Exactly solvable pieces for the spin-1/2 Heisenberg model on a bond-depleted checkerboard lattice, J = (1, 1, 1/2, −2/3)

Spins 1/2 sit on an infinite checkerboard lattice with 1/6 of its bonds removed. Its 2D cell has four sites (A, B1, B2, C), and B1(−1,0) is B1 shifted by (−1,0) cells. Each cell's ten bonds form four symmetry classes:
class 1, J₁ = 1: A–B1, A–B1(−1,0), A–B2(0,1), A–B2(−1,1) (making one-dimensional strands)
class 2, J₂ = 1: B1–C, B1–C(−1,0), B2–C, B2–C(−1,0) (making one-dimensional strands)
class 3, J₃ = 1/2: B1–B2 (making dimers)
class 4, J₄ = −2/3: A–A(1,0) (making chains)
H = Σ J Sᵢ·Sⱼ counts each bond once, with ħ = 1. Bound the ground-state energy per site, e.

Decimal bounds are rounded outwards (lower ones down, upper ones up). Gaps and percentages come from the printed numbers.

Let cₖ be the mean of ⟨S·S⟩ over class k. The classes have 1, 1, 1/4 and 1/4 bonds per site, so e = c₁ + c₂ + (1/8)c₃ − (1/6)c₄. An operator inequality on a small piece, averaged over its symmetry copies, constrains c₁, c₂, c₃ and c₄ in any state. Minimizing e under such constraints gives a lower bound. A piece's sites are numbered as listed, and a sum of spins shares its letter with its quantum number.

Single bonds allow −3/4 ≤ c₁, c₂, c₃, c₄ ≤ 1/4, so e ≥ −157/96, with the optimum c = (−3/4, −3/4, −3/4, 1/4).

Stars.
(a) On the four-arm star {A, B1, B1(−1,0), B2(0,1), B2(−1,1)}, K = S₂+S₃+S₄+S₅ and T = S₁+K give S₁·K = (1/2)T(T+1) − (1/2)K(K+1) − 3/8, with minimum −3/2 at (K, T) = (2, 3/2) (next −1 at (1, 1/2), then 0 at (0, 1/2)). Its four bonds of class 1 give 4c₁ ≥ −3/2, which the last optimum's −3 violates.
(b) The four-arm star {C, B1, B2, B1(1,0), B2(1,0)} has the levels of (a). Its four bonds of class 2 give 4c₂ ≥ −3/2, which the last optimum's −3 violates.
(c) On the five-arm star {B1, A, B2, C, A(1,0), C(−1,0)}, K = S₂+…+S₆ and T = S₁+K give S₁·K = (1/2)T(T+1) − (1/2)K(K+1) − 3/8, with minimum −7/4 at (K, T) = (5/2, 2) (next −5/4 at (3/2, 1), then −3/4 at (1/2, 0)). Its bonds 1–2, 1–5 (class 1), 1–4, 1–6 (class 2) and 1–3 (class 3) give 2c₁ + 2c₂ + c₃ ≥ −7/4, which the last optimum's −15/4 violates.
By c₄ ≤ 1/4, (a), (b) and (c), e = (1/6)(−c₄) + (3/16)(4c₁) + (3/16)(4c₂) + (1/8)(2c₁ + 2c₂ + c₃) ≥ −1/24 − 9/32 − 9/32 − 7/32 = −79/96, now at c = (−3/8, −3/8, −1/4, 1/4).

Simplices.
(d) On the triangle {B1, B2, C}, T = S₁+S₂+S₃ gives S₁·S₂ + S₁·S₃ + S₂·S₃ = (1/2)T(T+1) − 9/8, with minimum −3/4 at T = 1/2 (next 3/4 at 3/2). Its bonds 1–3, 2–3 (class 2) and 1–2 (class 3) give 2c₂ + c₃ ≥ −3/4, which the last optimum's −1 violates.
By c₄ ≤ 1/4, (a), (b) and (d), e = (1/6)(−c₄) + (1/4)(4c₁) + (3/16)(4c₂) + (1/8)(2c₂ + c₃) ≥ −1/24 − 3/8 − 9/32 − 3/32 = −19/24, now at c = (−3/8, −3/8, 0, 1/4).

Complete multipartite pieces gain nothing, as c = (−3/8, −3/8, 0, 1/4) still satisfies all 3 inequalities kept for these pieces, which aren't listed here.

Pieces with weighted inner bonds.
(e) On the bow tie {C, B1, B2, B1(1,0), B2(1,0)}, K = S₂+S₃, L = S₄+S₅, M = K+L and T = S₁+M give 2S₁·M + S₄·S₅ + S₂·S₃ = T(T+1) − M(M+1) + (1/2)L(L+1) + (1/2)K(K+1) − 9/4, with minimum −5/2 at (K, L, M, T) = (0, 1, 1, 1/2) and (1, 1, 2, 3/2) (next −3/2 at (0, 0, 0, 1/2) and (1, 1, 1, 1/2)), up to swapping like groups of sites. Its bonds 1–2, 1–3, 1–4, 1–5 (class 2) and 2–3, 4–5 (class 3), counted with their weights, give 8c₂ + 2c₃ ≥ −5/2, which the last optimum's −3 violates.
By c₄ ≤ 1/4, (a), (b) and (e), e = (1/6)(−c₄) + (1/4)(4c₁) + (1/8)(4c₂) + (1/16)(8c₂ + 2c₃) ≥ −1/24 − 3/8 − 3/16 − 5/32 = −73/96, now at c = (−3/8, −3/8, 1/4, 1/4).

Trial states give upper bounds.
Put B1 and B2 down and A and C up in every cell. Then 4 of 4, 4 of 4, 0 of 1 and 0 of 1 bonds are antiparallel, so c = (−1/4, −1/4, 1/4, 1/4) and e ≤ −49/96 < −0.5104.
On each antiparallel bond, with i up and j down, now apply exp(−2iθ SˣᵢSʸⱼ), and write s = sin θ, u = cos θ. These gates commute, and a partner of spin S shortens a site's mean spin by u^(2S). Summing 2S over a site's partners gives m = 4. With g = uᵐ⁻¹, a gated bond's ⟨S·S⟩ is multiplied by gᵢgⱼ + s(gᵢ + gⱼ), and any other's by u^(2S) for each partner that its ends don't share:
  c₁ = −(1/4)u⁶ − (1/2)su³
  c₂ = −(1/4)u⁶ − (1/2)su³
  c₃ = (1/4)u⁴
  c₄ = (1/4)u⁴
At s = 0.26, c ≈ (−0.3197, −0.3197, 0.2173, 0.2173) and e ≤ −0.6484.
Or isolate the braced square {A, A(1,0), B1, B2(0,1)} and the braced square {C, C(1,0), B1(1,0), B2(1,0)}, repeated by (2,0) and (0,1). Rotation-averaged ground states make all other bonds vanish. On {A, A(1,0), B1, B2(0,1)}, K = S₁+S₂, L = S₃+S₄ and T = K+L give K·L − (2/3)S₁·S₂ = (1/2)T(T+1) − (1/2)L(L+1) − (5/6)K(K+1) + 1/2, with minimum −13/6 at (K, L, T) = (1, 1, 0). On {C, C(1,0), B1(1,0), B2(1,0)}, K = S₁+S₂, L = S₃+S₄ and T = K+L give K·L + (1/2)S₃·S₄ = (1/2)T(T+1) − (1/4)L(L+1) − (1/2)K(K+1) − 3/8, with minimum −15/8 at (K, L, T) = (1, 1, 0). So e ≤ (−13/6 − 15/8)/8 = −97/192 < −0.5052.

Each row keeps the pieces above it, except in the last column. Gaps run from the exact fractions above to the −0.6484 of the gated state, relative to its magnitude.
pieces added | inequalities kept for these pieces (the strongest for each left side) | e ≥ | gap | e ≥ from these and single bonds
single bonds | 8 | −1.6355 | 152% | −1.6355
stars | 18 | −0.8230 | 27% | −0.8230
simplices | 2 | −0.7917 | 22% | −1.0105
complete multipartite pieces | 3 | −0.7917 | 22% | −1.1355
pieces with weighted inner bonds | 53 | −0.7605 | 17% | −0.7735
The last column also rests on:
  2c₁ + c₄ ≥ −3/4, from equal weights on the triangle {A, B1, A(1,0)}
  2c₁ + 2c₂ ≥ −2, from equal weights on the square {A, C(−1,0), B1, B1(−1,0)} (opposite corners first)
  4c₁ + 4c₂ + c₄ ≥ −11/4, from weights 2 (1–2, 1–3, 1–4, 1–5) and 1 (4–5) on the 5-site piece {B1, C, C(−1,0), A, A(1,0)}
  6c₁ + 8c₂ + 3c₃ ≥ −19/4, from weights 3 (1–2, 1–3, 1–4, 1–5, 1–6) and 1 (4–5, 4–6) on the 6-site piece {B1, A, A(1,0), B2, C, C(−1,0)}
  16c₁ + 6c₄ ≥ −5, from weights 3 (1–2, 1–3, 1–4, 1–5, 1–6, 1–7) and 1 (2–3, 2–4, 5–6, 5–7) on the 7-site piece {A, A(1,0), B1, B2(0,1), A(−1,0), B1(−1,0), B2(−1,1)}
  for simplices, e = (3/8)(−c₃) + (2/3)(−c₄) + (1/2)(2c₁ + c₄) + (1/2)(2c₂ + c₃) ≥ −3/32 − 1/6 − 3/8 − 3/8 = −97/96
  for complete multipartite pieces, e = (1/8)c₃ + (1/6)(−c₄) + (1/2)(2c₁ + 2c₂) ≥ −3/32 − 1/24 − 1 = −109/96
  for pieces with weighted inner bonds, e = (35/96)(−c₄) + (1/6)(4c₁ + 4c₂ + c₄) + (1/24)(6c₁ + 8c₂ + 3c₃) + (1/192)(16c₁ + 6c₄) ≥ −35/384 − 11/24 − 19/96 − 5/192 = −99/128
Of the inequalities kept in all rows together, 66 aren't printed above, as no bound in the table needs them.

So −0.7605 ≤ e ≤ −0.6484. The gated state leaves slack 0.0327 in c₄ ≤ 1/4, 0.2212 in (a), 0.2212 in (b) and 0.3770 in (e). Multiplied by 1/6, 1/4, 1/8 and 1/16, that is 5%, 49%, 25% and 21% of the gap of 0.1121. With e ≤ −0.6484, single bonds and the lettered inequalities force −0.375 ≤ c₁ ≤ −0.262; −0.375 ≤ c₂ ≤ −0.183; c₃ ≥ −0.383; c₄ ≥ −0.423. Separable pairs have c₁ ≥ −1/4, so there are entangled bonds in class 1.

Varying J₃ alone also uses:
  4c₁ + 3c₂ + 2c₃ ≥ −11/4, from weights 2 (1–2, 1–3, 1–4, 1–5) and 1 (4–5) on the 5-site piece {B1, A, A(1,0), B2, C}
  6c₁ + 8c₂ + 3c₃ ≥ −19/4, as above
The bound is then a broken line:
J₃ | optimal c | e ≥
0 to 1 | (−3/8, −3/8, 1/4, 1/4) | −19/24 + (1/16)J₃
1 to 3/2 | (−3/8, −5/16, 0, 1/4) | −35/48
3/2 to 2 | (−3/8, −5/28, −5/14, 1/4) | −25/42 − (5/56)J₃